Which of P, Q, G, T1 and T2 are needed: two Be–H σ bonds and one empty orbital of beryllium dihydride with its H2–Be–H3 angle at 75°

Beryllium dihydride (BeH₂, SMILES [BeH2]), with its H2–Be–H3 angle set to 75°. Bond lengths in Å: Be–H2, Be–H3 1.28. We keep 4 electrons in 7 localized RHF/def2-SVP orbitals, and freeze the other 2. Filled in the mean field: 1 = σ(Be–H2), 2 = σ(Be–H3). Empty: 3 = p(Be), 4 = σ*(Be–H2), 5 = σ*(Be–H3), 6 = outer σ(H2–Be–H3), 7 = outer σ′(H2–Be–H3). Outer orbitals lie beyond the valence shells.

H = Σ h_pq E_pq + ½ Σ (pq|rs)(E_pq E_rs − δ_qr E_ps), where E_pq = a_p†a_q + b_p†b_q, and a and b annihilate up and down electrons. Our bounds are for this finite model, defined by these rounded integrals, with h_pq = h_qp, (pq|rs) = (qp|rs) = (rs|pq) and all others zero. Repulsion integrals under 15 were replaced by their mean field. All energies are in millihartree.
h11 = −1603, h22 = −1603, h33 = −1139, h44 = −912, h55 = −912, h66 = −714, h77 = −804, h12 = −147, h14 = 104, h15 = −19, h16 = 146, h17 = 156, h24 = −19, h25 = 104, h26 = −146, h27 = 156, h45 = 102, h46 = 39, h47 = 81, h56 = −39, h57 = 81
(11|11) = 552, (11|22) = 311, (11|33) = 325, (11|44) = 511, (11|55) = 308, (11|66) = 365, (11|77) = 372, (22|22) = 552, (22|33) = 325, (22|44) = 308, (22|55) = 511, (22|66) = 365, (22|77) = 372, (33|33) = 365, (33|44) = 326, (33|55) = 326, (33|66) = 276, (33|77) = 269, (44|44) = 510, (44|55) = 307, (44|66) = 344, (44|77) = 348, (55|55) = 510, (55|66) = 344, (55|77) = 348, (66|66) = 335, (66|77) = 337, (77|77) = 360
(13|13) = 25, (14|14) = 125, (16|16) = 50, (17|17) = 47, (23|23) = 25, (25|25) = 125, (26|26) = 50, (27|27) = 47, (34|34) = 29, (35|35) = 29, (46|46) = 18, (47|47) = 16, (56|56) = 18, (57|57) = 16, (67|67) = 95
(11|12) = 20, (11|14) = −104, (11|15) = 19, (11|16) = −85, (11|17) = −66, (11|26) = 30, (11|27) = −45, (11|45) = 16, (11|57) = −16, (11|67) = 96, (22|12) = 20, (22|16) = −30, (22|17) = −45, (22|24) = 19, (22|25) = −104, (22|26) = 85, (22|27) = −66, (22|45) = 16, (22|47) = −16, (22|67) = −96, (33|14) = 27, (33|16) = −41, (33|17) = −35, (33|25) = 27, (33|26) = 41, (33|27) = −35, (44|12) = 15, (44|14) = −109, (44|16) = −72, (44|17) = −53, (44|26) = 32, (44|27) = −41, (44|67) = 79, (55|12) = 15, (55|16) = −32, (55|17) = −41, (55|25) = −109, (55|26) = 72, (55|27) = −53, (55|67) = −79, (66|14) = −40, (66|16) = −39, (66|17) = −39, (66|25) = −40, (66|26) = 39, (66|27) = −39, (77|12) = 23, (77|14) = −54, (77|15) = 17, (77|16) = −35, (77|17) = −36, (77|24) = 17, (77|25) = −54, (77|26) = 35, (77|27) = −36, (77|45) = 18
(13|34) = 24, (13|35) = 15, (14|46) = −20, (14|67) = −45, (16|17) = 44, (16|67) = −17, (17|27) = 17, (23|34) = 15, (23|35) = 24, (25|56) = 20, (25|67) = 45, (26|27) = −44, (26|67) = −17, (34|35) = 19

We want the energy E of the lowest singlet to within 0.15. In which order should the standard conditions be added, and which make others redundant? The variational 2-RDM (two-electron reduced density matrix) lower bound, or bootstrap, is a semidefinite program. Its unknowns are the one- and two-body moments (expectation values), and it minimizes ⟨H⟩ under conditions that the true state meets. The moments that it finds, the minimizer, need not be those of any state. They can be taken real, and averaged over spin rotations and the changes of orbitals' signs that leave H unchanged. They obey the sum rules ⟨N⟩ = 4, ⟨E_pq N⟩ = 4⟨E_pq⟩ and ⟨S²⟩ = 0, with ⟨b_p†a_q S₊⟩ = 0 since S₊ = Σ a_p†b_p annihilates a singlet. The usual conditions are ⟨O†O⟩ ≥ 0 for every O that removes two electrons (the P condition), adds two (Q) or moves one (G), and each splits into a singlet and a triplet block by the spin of O. We start with P alone. We leave aside doublet T2, which is by far the largest block. At each step we try several further conditions, and keep the cheapest that meets the target, or else the cheapest that gains at least half as much as the best.

For orbital 1, say, α1 = a1†a1, β1 = b1†b1, α1′ = 1 − α1, n1 = E11, m1 = 2 − n1, S1 is its spin, and z1, s1 and d1 project on zero, single and double occupation. A configuration lists the number of electrons in each orbital. The upper bound comes from a trial state, here the lowest singlet eigenvector, at −4101.685. Its main configurations, with their weights rounded down, are 2200000 97.0%, 0202000 0.87%, 2000200 0.87%, 2000011 0.19%, 0200011 0.19%, 2020000 0.11%. Numbers are computed in floating point unless they are called proved. Proved bounds are rounded outwards. Unproved energies and gains can be off by 1 in their last digit, as we round them so that they add up. Working uses the printed numbers, an expectation value given without working uses the unrounded moments, and a 0 may be a small number rounded.

Step 1. P alone gives −4632.517, which leaves a gap of 530.832. We show a few of the moments, rounded, in units of 10⁻³. We mostly pick ones that differ a lot from the trial state's, or that a test below depends on.
moment | meaning | trial state | minimizer
m1 | holes in σ(Be–H2) | 30 | 62
z1 | σ(Be–H2) empty | 14 | −938
z2 | σ(Be–H3) empty | 14 | −938
S1·S2 | spin correlation of σ(Be–H2) and σ(Be–H3) | −1 | −1409
E41 | an electron from σ(Be–H2) to σ*(Be–H2) | 1 | −306
E52 | an electron from σ(Be–H3) to σ*(Be–H3) | 1 | −306
E41m1 | an electron from σ(Be–H2) to σ*(Be–H2), times holes in σ(Be–H2) | 0 | −308
Against the trial state, the minimizer changes the terms of H that move no electrons by −427.20. Among the others, it saves most on moving an electron from σ(Be–H2) to σ*(Be–H2) (−63.52), then an electron from σ(Be–H3) to σ*(Be–H3) (−63.52).

To find the numbered tests, we scan thousands of simple inequalities at the minimizer, and pick a few that it breaks, favouring short ones with a large estimated gain.

(1) This tests the amplitude for moving an electron from σ(Be–H2) to σ*(Be–H2) with the Q operators u = a1†b1†, v = a1†b4† and w = b1†a4†.
⟨u†u⟩ = ⟨α1′β1′⟩ = ⟨z1⟩ = −938, which is already impossible
⟨v†v⟩ = ⟨α1′β4′⟩ = ⟨½ m1 − ¼ m1n4 − ⅓ S1·S4⟩ = ½(62) − ¼(94) − ⅓(−3) = 8.5
⟨w†w⟩ = ⟨β1′α4′⟩ = ⟨½ m1 − ¼ m1n4 − ⅓ S1·S4⟩ = ½(62) − ¼(94) − ⅓(−3) = 8.5
⟨u†v⟩ = ⟨−b4†b1α1′⟩ = ⟨−½ E41m1⟩ = −½(−308) = 154
⟨u†w⟩ = ⟨a4†a1β1′⟩ = ⟨½ E41m1⟩ = ½(−308) = −154
⟨v†w⟩ = ⟨−a1†b4†b1a4⟩ = ⟨⅔ S1·S4⟩ = ⅔(−3) = −2
For O = 6u − v + w, ⟨O†O⟩ = 36(−938) + 8.5 + 8.5 − 12(154) + 12(−154) − 2(−2) = −37443, which is impossible. The trial state gives 530.

(2) An orbital that is empty or doubly occupied acts as a spin ½ (Anderson's pseudospin), which adding a pair flips. W = ¼[(n1 − 1)(n4 − 1) + (E14² + E41²)] is a product of the pseudospins of σ(Be–H2) and σ*(Be–H2). It is ¼ or −¾ if neither is singly occupied, and otherwise 0. So W ≥ −¾(1 − s1).
⟨¾(1 − s1) + W⟩ = ⟨½ − ½ m1 + ¼ n4 + (3/2) z1 − ¼ m1n4 + ½ E41²⟩ = 500 − ½(62) + ¼(52) + (3/2)(−938) − ¼(94) + ½(0) = −948.5, which is impossible. The trial state gives 409.

Erdahl's T1 condition is ⟨O†O + OO†⟩ ≥ 0 for any sum O of products of three annihilators. The three-body terms cancel. T2 is like T1, but for products of a creator followed by two annihilators. Doublet or quartet limits O to that spin.
A condition's cost is its number of Lagrange multipliers: one for an equation or inequality, and r(r + 1)/2 for each spin block with r rows, which makes 3724 for P, Q and G. Its least eigenvalue is that of its matrix at the current minimizer, in the moments' units, with a row for each distinct product of operators. Its gain is the rise in the bound when we add it and solve again.
condition | cost | least eigenvalue | gain
singlet Q | 406 | −999 | 516.402
triplet Q | 231 | 0.01 | 0.000
singlet G | 1225 | −1998 | 523.486
triplet G | 1225 | −999 | 520.395
doublet T1 | 6328 | −999 | 522.691
quartet T1 | 630 | 0 | 0.000
quartet T2 | 10878 | −999 | 524.429
We keep singlet Q, and the gap falls to 14.430.

Step 2.
moment | meaning | trial state | minimizer
d5 | σ*(Be–H3) doubly occupied | 9 | 15
n5 | electrons in σ*(Be–H3) | 18 | 21
z1 | σ(Be–H2) empty | 14 | 28
m1m2 | holes in σ(Be–H2) times holes in σ(Be–H3) | 2 | 31
E41² | a pair from σ(Be–H2) to σ*(Be–H2) | −187 | −246
With K = n3 + n4 + n5 + n6 + n7 electrons excited, ⟨K(K − 1)⟩/⟨K⟩ would be 1 for double excitations alone. It is 1.03 in the trial state and 2.14 in the minimizer, whose excitations come in larger bunches.

(3) The spin of σ(Be–H3) can couple to σ*(Be–H3) only while that holds one electron, and S2·S5 is −¾ in a singlet and ¼ in a triplet. So S2·S5 ≥ −¾ s5.
⟨¾ s5 + S2·S5⟩ = ¾(−10) + 0 = −7.5, which is impossible. The trial state gives 0.4.

(4) This tests the spins and occupations of σ*(Be–H3) with the G operators u = α5 and v = β5.
⟨u†u⟩ = ⟨α5⟩ = ⟨½ n5⟩ = ½(21) = 10.5
⟨v†v⟩ = ⟨β5⟩ = ⟨½ n5⟩ = ½(21) = 10.5
⟨u†v⟩ = ⟨α5β5⟩ = ⟨d5⟩ = 15
For O = u − v, ⟨O†O⟩ = 10.5 + 10.5 − 2(15) = −9, which is impossible. The trial state gives 0.5.

condition | cost | least eigenvalue | gain
triplet Q | 231 | 3.9 | 0.000
singlet G | 1225 | −14 | 10.494
triplet G | 1225 | −14 | 11.500
doublet T1 | 6328 | −9.4 | 6.574
quartet T1 | 630 | 0.18 | 0.000
quartet T2 | 10878 | −17 | 13.723
We keep triplet G, and the gap falls to 2.930.

Step 3. The unit is now 10⁻⁴.
moment | meaning | trial state | minimizer
m1m2 | holes in σ(Be–H2) times holes in σ(Be–H3) | 18 | 325
n6n7 | electrons in outer σ(H2–Be–H3) times electrons in outer σ′(H2–Be–H3) | 40 | 164
E61E72 | electrons from σ(Be–H2) to outer σ(H2–Be–H3) and from σ(Be–H3) to outer σ′(H2–Be–H3) | 48 | −1763
E71E62 | electrons from σ(Be–H2) to outer σ′(H2–Be–H3) and from σ(Be–H3) to outer σ(H2–Be–H3) | −48 | 1763
E71E72 | electrons from σ(Be–H2) to outer σ′(H2–Be–H3) and from σ(Be–H3) to outer σ′(H2–Be–H3) | −173 | −756
⟨K(K − 1)⟩/⟨K⟩ is 1.90, against 1.03 in the trial state.

(5) This tests the amplitude for moving two electrons from σ(Be–H2) and σ(Be–H3) to outer σ(H2–Be–H3) and outer σ′(H2–Be–H3) with the T1 operators u = a1a2b7, v = b1a2a6 and w = a6a7b7, writing (u,v) for ⟨u†v + vu†⟩.
(u,u) = ⟨α1α2β7 + α1′α2′β7′⟩ = ⟨½ n7 + ¼ m1m2 − ¼ m1n7 − ¼ m2n7 + ⅓ S1·S2 − ⅓ S1·S7 − ⅓ S2·S7⟩ = ½(112) + ¼(325) − ¼(220) − ¼(220) + ⅓(−12) − ⅓(−1) − ⅓(−1) ≈ 23.9
(v,v) = ⟨β1α2α6 + β1′α2′α6′⟩ = ⟨½ n6 + ¼ m1m2 − ¼ m1n6 − ¼ m2n6 − ⅓ S1·S2 − ⅓ S1·S6 + ⅓ S2·S6⟩ = ½(99) + ¼(325) − ¼(194) − ¼(194) − ⅓(−12) − ⅓(0) + ⅓(0) ≈ 38
(w,w) = ⟨α6α7β7 + α6′α7′β7′⟩ = ⟨1 − ½ n6 − n7 + d7 + ½ n6n7⟩ = 10000 − ½(99) − 112 + 50 + ½(164) = 9970.5
(u,v) = ⟨−a1†b7†b1a6⟩ = ⟨⅙ E76m1 − ⅓ E71E16⟩ = ⅙(3) − ⅓(1) ≈ 0.2
(u,w) = ⟨a6†a7†a2a1⟩ = ⟨⅙ E61E72 − ⅙ E71E62⟩ = ⅙(−1763) − ⅙(1763) ≈ −588
(v,w) = ⟨−a7†b7†b1a2⟩ = ⟨−½ E71E72⟩ = −½(−756) = 378
For O = 14u − 7v + w, (O,O) = 196(23.9) + 49(38) + 9970.5 − 196(0.2) + 28(−588) − 14(378) ≈ −5278, which is impossible. The trial state gives 9730.

(6) This tests the amplitude for moving two electrons from σ(Be–H2) and σ(Be–H3) to outer σ(H2–Be–H3) and outer σ′(H2–Be–H3) with the T2 operators u = b7†a6a7, v = b2†a2a7 and w = b7†a1a2.
(u,u) = ⟨α6α7β7′ + α6′α7′β7⟩ = ⟨½ n7 − d7 + ⅔ S6·S7⟩ = ½(112) − 50 + ⅔(−6) = 2
(v,v) = ⟨α2β2′α7 + α2′β2α7′⟩ = ⟨½ m2 − z2 + ⅔ S2·S7⟩ = ½(340) − 160 + ⅔(−1) ≈ 9.3
(w,w) = ⟨α1α2β7′ + α1′α2′β7⟩ = ⟨1 − ½ m1 − ½ m2 − ½ n7 + ¼ m1m2 + ¼ m1n7 + ¼ m2n7 + ⅓ S1·S2 + ⅓ S1·S7 + ⅓ S2·S7⟩ = 10000 − ½(340) − ½(340) − ½(112) + ¼(325) + ¼(220) + ¼(220) + ⅓(−12) + ⅓(−1) + ⅓(−1) ≈ 9791
(u,v) = ⟨−a2†b7†b2a6⟩ = ⟨⅙ E76m2 − ⅓ E72E26⟩ = ⅙(−3) − ⅓(−1) ≈ −0.2
(u,w) = ⟨a6†a7†a2a1⟩ = ⟨⅙ E61E72 − ⅙ E71E62⟩ = ⅙(−1763) − ⅙(1763) ≈ −588
(v,w) = ⟨a7†b7†b2a1⟩ = ⟨½ E71E72⟩ = ½(−756) = −378
For O = 18u + 10v + w, (O,O) = 324(2) + 100(9.3) + 9791 + 360(−0.2) + 36(−588) + 20(−378) = −17431, which is impossible. The trial state gives 9176.

condition | cost | least eigenvalue | gain
triplet Q | 231 | 17 | 0.000
singlet G | 1225 | −459 | 1.426
doublet T1 | 6328 | −170 | 1.310
quartet T1 | 630 | 5.7 | 0.000
quartet T2 | 10878 | −177 | 2.260
We keep singlet G, and the gap falls to 1.504.

Step 4.
moment | meaning | trial state | minimizer
d3 | p(Be) doubly occupied | 29 | 38
m1m2 | holes in σ(Be–H2) times holes in σ(Be–H3) | 18 | 288
m1n5 | holes in σ(Be–H2) times electrons in σ*(Be–H3) | 11 | 149
E34E53 | electrons from σ*(Be–H2) to p(Be) and from p(Be) to σ*(Be–H3) | 0 | −10
E71E72 | electrons from σ(Be–H2) to outer σ′(H2–Be–H3) and from σ(Be–H3) to outer σ′(H2–Be–H3) | −173 | −378
Against the trial state, the minimizer changes the terms of H that move no electrons by +3.06. Among the others, it saves most on moving two electrons from σ(Be–H2) and σ(Be–H3) to outer σ′(H2–Be–H3) (−0.69), then a pair from σ(Be–H2) to outer σ(H2–Be–H3) (−0.45), then a pair from σ(Be–H3) to outer σ(H2–Be–H3) (−0.45).
⟨K(K − 1)⟩/⟨K⟩ is 1.83, against 1.03 in the trial state.

(7) This tests the amplitude for moving an electron from σ*(Be–H2) to σ*(Be–H3) with the T2 operators u = b3†a3b5, v = α3a4 and w = β3a4.
(u,u) = ⟨α3β3′β5 + α3′β3β5′⟩ = ⟨½ n3 − d3 − ⅔ S3·S5⟩ = ½(76) − 38 − ⅔(0) = 0
(v,v) = ⟨α3α4 + α3α4′⟩ = ⟨½ n3⟩ = ½(76) = 38
(w,w) = ⟨β3α4 + β3α4′⟩ = ⟨½ n3⟩ = ½(76) = 38
(u,v) = ⟨a3†b5†b3a4⟩ = ⟨⅙ E54n3 + ⅓ E34E53⟩ = ⅙(3) + ⅓(−10) ≈ −2.8
(u,w) = ⟨−a3†b5†b3a4⟩ = ⟨−⅙ E54n3 − ⅓ E34E53⟩ = −⅙(3) − ⅓(−10) ≈ 2.8
(v,w) = ⟨α3β3⟩ = ⟨d3⟩ = 38
For O = u + v − w, (O,O) = 0 + 38 + 38 + 2(−2.8) − 2(2.8) − 2(38) = −11.2, which is impossible. The trial state gives 0.

condition | cost | least eigenvalue | gain
triplet Q | 231 | 53 | 0.000
doublet T1 | 6328 | −31 | 0.484
quartet T1 | 630 | 13 | 0.000
quartet T2 | 10878 | −25 | 0.918
We keep doublet T1, and the gap falls to 1.020.

Step 5. The unit is now 10⁻⁵.
moment | meaning | trial state | minimizer
d6 | outer σ(H2–Be–H3) doubly occupied | 227 | 277
m1m2 | holes in σ(Be–H2) times holes in σ(Be–H3) | 185 | 1944
m1n5 | holes in σ(Be–H2) times electrons in σ*(Be–H3) | 113 | 1023
E21 | an electron from σ(Be–H2) to σ(Be–H3) | 490 | 647
E71E72 | electrons from σ(Be–H2) to outer σ′(H2–Be–H3) and from σ(Be–H3) to outer σ′(H2–Be–H3) | −1732 | −3117
⟨K(K − 1)⟩/⟨K⟩ is 1.58, against 1.03 in the trial state.

(8) X = α6 + α7 − β6 takes integer values, so X(X − 1) ≥ 0.
⟨½X(X − 1)⟩ = ⟨β6 − α6β6 + α6α7 − β6α7⟩ = 458 − 277 + 33 − 221 = −7, which is impossible. The trial state gives 7.5.

(9) This tests the amplitude for moving an electron from σ(Be–H2) to σ(Be–H3) with the T2 operators u = b1†a1a2 and v = b2†a1a2.
(u,u) = ⟨α1β1′α2 + α1′β1α2′⟩ = ⟨½ m1 − z1 + ⅔ S1·S2⟩ = ½(3176) − 1535 + ⅔(−70) ≈ 6.3
(v,v) = ⟨α1α2β2′ + α1′α2′β2⟩ = ⟨½ m2 − z2 + ⅔ S1·S2⟩ = ½(3176) − 1535 + ⅔(−70) ≈ 6.3
(u,v) = ⟨−b2†b1 + b2†b1α1′ + b2†b1α2′⟩ = ⟨−½ E21 + ½ m2E21 + ½ E21m1⟩ = −½(647) + ½(268) + ½(268) = −55.5
For O = u + v, (O,O) = 6.3 + 6.3 + 2(−55.5) ≈ −98, which is impossible. The trial state gives 4.1.

condition | cost | least eigenvalue | gain
triplet Q | 231 | 457 | 0.000
quartet T1 | 630 | 127 | 0.000
quartet T2 | 10878 | −121 | 0.676
We keep quartet T2, and the gap falls to 0.344.

We stop here, at our limit of five steps.

The bound falls short of the target.

T2′ extends T2 by letting each of its two squares add its own single annihilators, on any of the same orbitals, to O.
We are left with singlet P, triplet P, singlet Q, triplet G, singlet G, doublet T1 and quartet T2, which cost 20699 and leave 0.344. For comparison, P, Q and G leave 1.504, and all nine blocks leave 0.344. Adding all of T2′ to those, at a cost of 74781, would leave 0.010.

For the conditions that we kept, the Lagrange multipliers write H as a constant plus terms with nonnegative expectation values (a sum-of-squares certificate, too long to print). Rounding them and the trial state, checking in exact arithmetic and rounding the result outwards proves −4102.029 ≤ E ≤ −4101.684.
Evaluating the certificate in the trial state shows where the remaining gap is, rounded so as to add up: 0.044 in singlet P, 0.044 in triplet P, 0.009 in triplet G, 0.016 in singlet G, 0.073 in doublet T1 and 0.158 in quartet T2. The other condition has under 0.001.